Rotational levels of ⁷Li⁷⁴Ge up to J = 40

For the ⁴Σ⁻ state of ⁷Li⁷⁴Ge, with electron spin ignored, let ρ = r/(2.404 Å) > 0 be the scaled bond length and z = 1 − 1/ρ. At rotational quantum number J, in cm⁻¹,

H_J = 0.4552(−d²/dρ² + J(J + 1)/ρ²) + V, V = 96300z² − 55000z³ − 93000z⁴ − 44000z⁵ + 900000z⁶.

The constant B = 0.4552 belongs to the reduced mass 6.4078 u. V was fitted to CCSD(T)/def2-TZVPP energies from 2.02 to 3.10 Å (rms error 2 cm⁻¹ about its unrounded minimum) and made to keep a single well outside that range; the rounded numbers define H_J.

Bound the lowest eigenvalue E(J) for J ≤ 40, and the rotational constant B₀ = 0.4552⟨1/ρ²⟩ of the J = 0 state. All claims are about this model, not about experiment.

Bounds, including the coefficients of linear ones, the range of B₀'s percentage change and any figure marked "at least", are rounded outwards (lower ones down, upper ones up). Gaps and percentages come from the printed numbers.

By Sturm's theorem V ≥ 77220(z − 0.00024)² − 0.03 for all z < 1. The right side is Kratzer's potential, 77220/ρ² − 154402.9/ρ + 77182.91. Its 1/ρ² term joins the centrifugal one, leaving a Coulomb problem at any J. With g = 77220/0.4552 = 169639.719 and n = ½ + √(g + (J + ½)²),

E(J) ≥ 77220·0.99976²·(1 − g/n²) − 0.03.

At J = 0, n = 412.373729 and E ≥ 187.1; at J = 40, n = 414.359842 and E ≥ 923.4. The curve 77000z², also under V and with its own g = 169156.415, gives a lower bound β on the next level when n is raised by 1.

Trial functions ρ^p exp(−bρ) have rational moments. For J = 0 take p = 459.4 and b = 458, so that (918.8 − k)⟨zᵏ⁺¹⟩ = (2.8 − 2k)⟨zᵏ⟩ + k⟨zᵏ⁻¹⟩ and ⟨z⟩ = 0.00305, ⟨z²⟩ = 0.001092218, ⟨z³⟩ = 5.218×10⁻⁶, ⟨z⁴⟩ = 3.560×10⁻⁶, ⟨z⁵⟩ = 2.58×10⁻⁹ and ⟨z⁶⟩ = 1.95×10⁻⁸. The kinetic energy is 0.4552·458²/917.8 = 104.0364 and ⟨V⟩ = 105.1806 − 0.2870 − 0.3311 − 0.0001 + 0.0175. The sum ε, rounded up below, is an upper bound, and with the variance σ² Temple's lower bound is ε − σ²/(β − ε).

J | Kratzer's bound | p | b | ε | σ² | β | Temple's bound
0 | 187.1 | 459.4 | 458 | 208.617 | 23.5 | 558.7 | 208.549
10 | 236.9 | 458.7 | 457 | 258.406 | 24.0 | 608.2 | 258.336
20 | 377.0 | 458.3 | 456 | 398.440 | 24.5 | 747.3 | 398.369
30 | 606.4 | 458.45 | 455 | 627.920 | 24.1 | 975.1 | 627.849
40 | 923.4 | 458 | 453 | 945.537 | 24.6 | 1290 | 945.464

At J = 40 the gap between the bounds, relative to the rotational energy 736.9, is 3.0% with Kratzer's curve (200 ms) and 0.0099% with Temple's (60 ms, given β). Mixing in the powers ρ^(p−2) to ρ^(p+2) gives [945.515805, 945.515818], or 1.8×10⁻⁶% (4 ms, given β, p and b), and with ρ^(p−4) to ρ^(p+4) the gap is 1.4×10⁻⁷% (7 ms). Those nine functions give 208.596897 ≤ E(0) ≤ 208.596898, 258.385762 ≤ E(10) ≤ 258.385763, 398.419602 ≤ E(20) ≤ 398.419603, 627.899388 ≤ E(30) ≤ 627.899389 and 945.515815 ≤ E(40) ≤ 945.515816.

H_J is linear in λ = J(J + 1), so E is a minimum of linear functions and concave in λ. It lies above the chord from λ = 0 to 1640, and below the line given by the J = 0 trial function, whose ⟨1/ρ²⟩ is 916²/(918.8·917.8). For all 41 values of J at once,

208.596 + 0.44934λ ≤ E(J) ≤ 208.617 + 0.452923λ.

At J = 20 (λ = 420) this reads 397.3188 ≤ E ≤ 398.84466. The chord loses 1.1 there, against 21 for Kratzer's curve.

B₀ is the slope at λ = 0, so it lies between the slopes of the chords on either side. The operator is just as well defined for the unphysical λ = ±¼. Thirteen functions give E ≥ 208.48368163 at λ = −¼, E ≤ 208.59689753 at 0 and E ≥ 208.71011314 at ¼, so 0.4528624 ≤ B₀ ≤ 0.4528636. Zero-point motion thus changes the rotational constant of ⁷Li⁷⁴Ge by −0.5136% to −0.5132%. Dunham's first-order estimate, with ω = 2√(0.4552·96300) and a₁ = −55000/96300 − 2, is B + 3B²(1 + a₁)/ω = 0.45286765, too high by at least 4.0×10⁻⁶.

Concavity also makes the rigid rotor E(0) + B₀λ an upper bound. Its certified excess, beside the usual centrifugal estimate (0.4552²/96300)λ², is:

J | excess | estimate
10 | [0.02599, 0.02614] | 0.026035
20 | [0.37950, 0.38001] | 0.379557
30 | [1.8595, 1.8607] | 1.860990
40 | [5.7754, 5.7774] | 5.78717

At J = 40 the estimate is too high by at least 0.0097.

Gaps and ratios use the printed bounds unless stated. Intermediate decimals and uncertified values are each rounded from full precision.